3-state Potts model on the rectangular lattice, with J₁, J₂, J₃, J₅ and J₆

The infinite rectangular lattice consists of the integer points (x, y), with metric R² = x² + 2y². Each site has one of 3 colours s, and H = Σ J δ(sᵢ, sⱼ), counting each pair once, with couplings labelled by symmetry class.

class | R² | example | pairs per site
1 | 1 | (0,0) to (1,0) | 1
2 | 2 | (0,0) to (0,1) | 1
3 | 3 | (0,0) to (1,1) | 2
5 | 6 | (0,0) to (2,1) | 2
6 | 8 | (0,0) to (0,2) | 1

Bound the ground-state energy per site, E₀, for (J₁, J₂, J₃, J₅, J₆) = (20, −1, −5, −2, 4), (3, 1, −1, −3, 1), (8, 4, 6, −1, 2), (3, −1, 1, 2, 1), (8, 3, 5, 1, −1) and (3, −1, −1, 1, 1).

With spatial averages P = ⟨δ(sᵢ, sⱼ)⟩, the energy per site is E = J₁P₁ + J₂P₂ + 2J₃P₃ + 2J₅P₅ + J₆P₆. An inequality that holds in every state of a small cluster can be averaged over all the cluster's symmetry images. That makes it a linear constraint on these moments in any configuration, periodic or not. Below, a, b, c, … are the values on a cluster's sites, in order, and brackets give the classes of their pairs. Each step adds a constraint that the last optimum violates, and minimizes E again. The steps were picked from a wider search, with the final certificate known.

For (20, −1, −5, −2, 4), E = 20P₁ − P₂ − 10P₃ − 4P₅ + 4P₆. Term by term, E ≥ −15 at the moments (P₁, P₂, P₃, P₅, P₆) = (0, 1, 1, 1, 0).
On the triangle a (0,0), b (1,1), c (0,2) [ab, bc in class 3; ac in 6], weights 1, −1, 1 give ⟨Σ N²⟩ = 3 − 4P₃ + 2P₆ ≥ 1, or L₁ = 1 − 2P₃ + P₆ ≥ 0. Here N is the total weight of the sites of one colour, and 3 integers with a given sum have the least Σ N² when as equal as possible. It was −1 at the last optimum; now linear programming gives E ≥ −11 at (0, 1, 1, 1, 1).
On the triangle a (0,0), b (1,0), c (2,1) [ab in 1; bc in 3; ac in 5], weights 1, 1, −1 give ⟨Σ N²⟩ = 3 + 2P₁ − 2P₃ − 2P₅ ≥ 1, or L₂ = 1 + P₁ − P₃ − P₅ ≥ 0. It was −1; now E ≥ −8 at (0, 1, 1/2, 1/2, 0).
On (0,0), (0,1), (0,2) [ab, bc in 2; ac in 6], weights 1, −1, 1 give ⟨Σ N²⟩ = 3 − 4P₂ + 2P₆ ≥ 1, or L₃ = 1 − 2P₂ + P₆ ≥ 0. It was −1; now E ≥ −15/2 at (0, 1/2, 1/2, 1/2, 0).
The certificate is E + 15/2 = 3L₁ + 4L₂ + (1/2)L₃ + 16P₁ + (1/2)P₆, in which no term is negative. From above, a search of periodic cells suggests colour 1 where 2x + y ≡ 0, 1 mod 4; otherwise colour 2 (4-site cell). Per cell 0 of 4, 2 of 4, 4 of 8, 4 of 8 and 0 of 4 pairs are alike, which matches the optimum, so E₀ = −15/2.
Relative to the ordering energy (a uniformly random configuration’s energy minus this one’s), 3 + 15/2 = 21/2, the gap went 71%, 33%, 4.8%, 0, and dropping one constraint reopens it to 29% (L₁), 33% (L₂) or 4.8% (L₃). For general couplings the multipliers are J₅ − J₃ on L₁, −2J₅ on L₂, −J₂/2 on L₃, J₁ + 2J₅ on P₁ and (J₂ + 2J₃ − 2J₅ + 2J₆)/2 on P₆. Varying J₆ alone, the proof holds for J₆ ≥ 7/2.

For (3, 1, −1, −3, 1), E = 3P₁ + P₂ − 2P₃ − 6P₅ + P₆. With L₁ to L₃, E ≥ −6 at (0, 0, 0, 1, 0).
On (0,0), (2,1), (0,2) [ab, bc in 5; ac in 6], weights 1, −1, 1 give ⟨Σ N²⟩ = 3 − 4P₅ + 2P₆ ≥ 1, or L₄ = 1 − 2P₅ + P₆ ≥ 0. It was −1; now E ≥ −5 at (0, 0, 0, 1, 1).
On the rectangle a (0,0), b (1,0), c (0,1), d (1,1) [ab, cd in 1; ac, bd in 2; ad, bc in 3], unit weights give ⟨Σ N²⟩ = 4 + 4P₁ + 4P₂ + 4P₃ ≥ 4+1+1, or L₅ = −1 + 2P₁ + 2P₂ + 2P₃ ≥ 0. It was −1; now E ≥ −19/4 at (1/4, 0, 1/4, 1, 1).
The certificate is E + 19/4 = (5/2)L₂ + L₄ + (1/4)L₅ + (1/2)P₂ + (3/2)(1 − P₅). Take colour 1 where x + 2y ≡ 0 mod 4; colour 2 for 1; otherwise colour 3 (4-site cell). Per cell 1 of 4, 0 of 4, 2 of 8, 8 of 8 and 4 of 4 pairs are alike, which matches the optimum, so E₀ = −19/4.
Relative to the ordering energy, −1 + 19/4 = 15/4, the gap went 33%, 6.7%, 0, and dropping one constraint reopens it to 60% (L₂), 27% (L₄) or 6.7% (L₅). For general couplings the multipliers are (J₁ − 2J₃)/2 on L₂, J₆ on L₄, (J₁ + 2J₃)/4 on L₅, (2J₂ − J₁ − 2J₃)/2 on P₂ and (2J₃ − J₁ − 4J₅ − 4J₆)/2 on (1 − P₅). Varying J₂ alone, the proof holds for J₂ ≥ 1/2. Below 1/2 the structure is beaten by colour 1 where x + 2y ≡ 0 mod 4; colour 2 for 2; otherwise colour 3 (4-site cell), with moments (0, 1/2, 0, 1, 1).

For (8, 4, 6, −1, 2), E = 8P₁ + 4P₂ + 12P₃ − 2P₅ + 2P₆. With L₁ to L₅, E ≥ 1 at (0, 1/2, 0, 1/2, 0).
The certificate is E − 1 = L₄ + 2L₅ + 4P₁ + 8P₃ + P₆. Take colour 1 where 3x + y ≡ 0, 1 mod 6; colour 2 for 2, 3; otherwise colour 3 (6-site cell). Per cell 0 of 6, 3 of 6, 0 of 12, 6 of 12 and 0 of 6 pairs are alike, which matches the optimum, so E₀ = 1.
Relative to the ordering energy, 8 − 1 = 7, dropping one constraint reopens the gap to 14% (L₄) or 29% (L₅). As P₅ = 1/2 − (1/2)L₄ + (1/2)P₆, any configuration within ε of E₀ has 1/2 − (1/2)ε ≤ P₅ ≤ 1/2 + (1/2)ε.

For (3, −1, 1, 2, 1), E = 3P₁ − P₂ + 2P₃ + 4P₅ + P₆. With L₁ to L₅, E ≥ −1/2 at (0, 1/2, 0, 0, 0).
On the parallelogram a (−1,0), b (0,0), c (0,1), d (1,1) [ab, cd in 1; bc in 2; ac, bd in 3; ad in 5], unit weights give ⟨Σ N²⟩ = 4 + 4P₁ + 2P₂ + 4P₃ + 2P₅ ≥ 4+1+1, or L₆ = −1 + 2P₁ + P₂ + 2P₃ + P₅ ≥ 0. It was −1/2; now E ≥ 0 at (0, 1, 0, 0, 1).
The certificate is E = L₃ + L₆ + P₁ + 3P₅. Take colour 1 where x ≡ 0 mod 3; colour 2 for 1; otherwise colour 3 (3-site cell). Per cell 0 of 3, 3 of 3, 0 of 6, 0 of 6 and 3 of 3 pairs are alike, which matches the optimum, so E₀ = 0.
Relative to the ordering energy, 3, the gap went 17%, 0, and dropping one constraint reopens it to 33% (L₃) or 17% (L₆). The simpler choice of colour 1 where x + y ≡ 0 mod 2; otherwise colour 2 (2-site cell) has moments (0, 0, 1, 0, 1), so the certificate's nonzero terms are L₃ = 2 and L₆ = 1, and it lies 2 + 1 = 3 above the lower bound.

For (8, 3, 5, 1, −1), E = 8P₁ + 3P₂ + 10P₃ + 2P₅ − P₆. With L₁ to L₆, E ≥ 3/2 at (0, 1/2, 0, 1/2, 1).
The certificate is E − 3/2 = (1/2)L₅ + 2L₆ + 3P₁ + 5P₃ + (1 − P₆). Take colour 1 at (0,0); colour 2 at (0,1); otherwise colour 3, with periods (2,0), (0,2) (4-site cell). Per cell 0 of 4, 2 of 4, 0 of 8, 4 of 8 and 4 of 4 pairs are alike, which matches the optimum, so E₀ = 3/2.
Relative to the ordering energy, 22/3 − 3/2 = 35/6, dropping one constraint reopens the gap to 8.6% (L₅) or 17% (L₆). The simpler choice of colour 1 where x ≡ 0 mod 3; colour 2 for 1; otherwise colour 3 (3-site cell) has moments (0, 1, 0, 0, 1), so the certificate's nonzero term is L₅ = 1, and it lies (1/2)·1 = 1/2 above the lower bound.

For (3, −1, −1, 1, 1), E = 3P₁ − P₂ − 2P₃ + 2P₅ + P₆. With L₁ to L₆, E ≥ −2 at (0, 1, 1, 0, 1).
On (0,0), (1,0), (0,1) [ab in 1; ac in 2; bc in 3], weights 1, 1, −1 give ⟨Σ N²⟩ = 3 + 2P₁ − 2P₂ − 2P₃ ≥ 1, or L₇ = 1 + P₁ − P₂ − P₃ ≥ 0. It was −1; now E ≥ −3/2 at (0, 1/2, 1/2, 0, 0).
On a (0,−1), b (−1,0), c (0,0), d (1,0), e (0,1), f (1,1), with [ab] for δ(a, b), add these lines, whose means follow the arrows:
  [bc] + [cd] + [ef] → 3P₁
  −([ac] + [df]) → −2P₂
  −([ab] + [ad] + [de]) → −3P₃
  [bf] → P₅
  [ae] → P₆
Over 3⁶ states the least sum is −2, so L₈ = 2 + 3P₁ − 2P₂ − 3P₃ + P₅ + P₆ ≥ 0. It was −1/2; now E ≥ −5/4 at (0, 1/4, 1/2, 0, 0).
The certificate is E + 5/4 = (1/4)L₁ + (1/2)L₈ + (3/2)P₁ + (3/2)P₅ + (1/4)P₆. Take colour 1 where 3x + 2y ≡ 0, 1, 2, 7 mod 12; colour 2 for 4, 5, 6, 11; otherwise colour 3 (12-site cell). Per cell 0 of 12, 3 of 12, 12 of 24, 0 of 24 and 0 of 12 pairs are alike, which matches the optimum, so E₀ = −5/4.
Relative to the ordering energy, 1 + 5/4 = 9/4, the gap went 33%, 11%, 0, and dropping one constraint reopens it to 3.7% (L₁) or 11% (L₈). As P₃ = 1/2 − (1/2)L₁ + (1/2)P₆, any configuration within ε of E₀ has 1/2 − 2ε ≤ P₃ ≤ 1/2 + 2ε.

The searches whose results were kept took 0.3 s.